Rydberg blockade on a king's graph with vacancies (23 atoms), at detuning Δ = 2

23 atoms sit on a square grid of spacing 1 (dots are empty):
  1  2  3  4  5  6
  7  8  9 10  . 11
 12 13  . 14  . 15
 16  . 17 18 19  .
 20 21  . 22  . 23
A radius of 1.6 blockades 47 pairs. No such pair may be doubly excited. In units of half the Rabi frequency, H = −Σ σˣᵢ − Δk on the allowed configurations, where k counts excited atoms and Δ = 2. Bound the lowest energy E₀.

Bounds, including those on Hψ/ψ, ⟨k⟩ and the cliques' levels, are rounded outwards (lower ones down, upper ones up). Widths come from the printed bounds.

Keeping the blockade only inside the cliques {1,2}, {3,4,9,10}, {5,6,11}, {7,8,12,13}, {14,17,18}, {15}, {16,20,21}, {19,23}, {22} enlarges the space, which can only lower the energy. Each clique is then a superatom whose drive grows as √size, with lowest level −(2 + √(4 + 4×4))/2 > −3.237, −(2 + √(4 + 4×3))/2 = −3, −(2 + √(4 + 4×2))/2 > −2.733 and −(2 + √(4 + 4×1))/2 > −2.415, so E₀ ≥ −2×3.237 − 3×3 − 2×2.733 − 2×2.415 = −25.77.

Off-diagonal elements are ≤ 0, so E₀ ≥ min Hψ/ψ for any ψ > 0 (Barta). The N(k) configurations with k excitations leave at most F(k) atoms free to be excited. Take ψ = 1ᵏ. Then Hψ/ψ (last column) is lowest for an excited set that leaves the most free:
k | N | such a set | its free atoms | F | −k − 2k − F ≥
0 | 1 | {} | {1…23} | 23 | −23
1 | 23 | {23} | {1…18,20,21,22} | 21 | −24
2 | 206 | {15,23} | {1…10,12,13,14,16,17,18,20,21,22} | 19 | −25
3 | 930 | {6,15,23} | {1,2,3,4,7,8,9,10,12,13,14,16,17,18,20,21,22} | 17 | −26
4 | 2289 | {6,15,20,23} | {1,2,3,4,7,8,9,10,12,13,14,17,18,22} | 14 | −26
5 | 3124 | {6,14,15,22,23} | {1,2,3,4,7,8,12,13,16,20,21} | 11 | −26
6 | 2344 | {4,6,14,15,22,23} | {1,2,7,8,12,13,16,20,21} | 9 | −27
7 | 947 | {4,6,14,15,20,22,23} | {1,2,7,8,12,13} | 6 | −27
8 | 196 | {1,3,5,12,14,15,22,23} | {20,21} | 2 | −26
9 | 16 | {1,3,5,12,14,15,20,22,23} | {} | 0 | −27
So this ψ gives E₀ ≥ −27.00. From above, ψ = 2.3ᵏ weights the rows by N×5.29ᵏ, mostly k = 5 (3.7%), k = 6 (14.8%), k = 7 (31.5%), k = 8 (34.5%) and k = 9 (14.9%). The unrounded weights give ⟨k⟩ ≥ 7.404, so E₀ ≤ −(2 + 2/2.3)⟨k⟩ ≤ −21.24.

Now let ψ be any function of k. Barta gives E₀ ≥ −26.61 if every ratio r(k) = ψ(k+1)/ψ(k) has F(k)r(k) ≤ 26.61 − 2k − k/r(k−1). Rounding each down:
  r(0) = 26.61/23 → 1.156
  r(1) = (26.61 − 2 − 1/1.156)/21 → 1.13
  r(2) = (26.61 − 4 − 2/1.13)/19 → 1.096
  r(3) = (26.61 − 6 − 3/1.096)/17 → 1.051
  r(4) = (26.61 − 8 − 4/1.051)/14 → 1.057
  r(5) = (26.61 − 10 − 5/1.057)/11 → 1.079
  r(6) = (26.61 − 12 − 6/1.079)/9 → 1.005
  r(7) = (26.61 − 14 − 7/1.005)/6 → 0.94
  r(8) = (26.61 − 16 − 8/0.94)/2 → 1.049
and finally 26.61 − 18 − 9/1.049 ≈ 0.030 ≥ 0. This is a tridiagonal eigenproblem with squared off-diagonals (k+1)F(k) = 23, 42, 57, 68, 70, 66, 63, 48, 18. Rayleigh's upper bound replaces F(k) by its mean (k+1)N(k+1)/N(k), giving 23, 2²×206/23 ≈ 35.8, 3²×930/206 ≈ 40.6, 4²×2289/930 ≈ 39.4, 5²×3124/2289 ≈ 34.1, 6²×2344/3124 ≈ 27.0, 7²×947/2344 ≈ 19.8, 8²×196/947 ≈ 13.2, 9²×16/196 ≈ 6.61.

Barta's and Rayleigh's bounds, each optimized separately, with parameters counted after symmetry and widths relative to the 4.9979 that driving provably gains below −18:
  ψ(k), from the two tridiagonal eigenvalues (9 parameters): [−26.6040, −21.3188], 106%
  a factor per excited atom (23 parameters, 0.3 s): [−24.2063, −22.9474], 25%
  × a function of k (31 parameters, 0.2 s): [−23.9880, −22.9490], 21%
  × a factor per free atom (50 parameters, 6 s): [−23.1775, −22.9910], 3.7%
  × pair factors at distance 2 in the blockade graph (102 parameters, 25 s): [−23.1225, −22.9918], 2.6%
  eigenvector (all 10,076 configurations): [−22.9980, −22.9979]

Elsewhere ψ(k) gives [−5.17, −4.62] at Δ = −4, [−15.08, −11.18] at Δ = 0 and [−180.92, −180.33] at Δ = 20. For large Δ the ends approach −9Δ − 18/Δ and −9Δ − 6.61/Δ.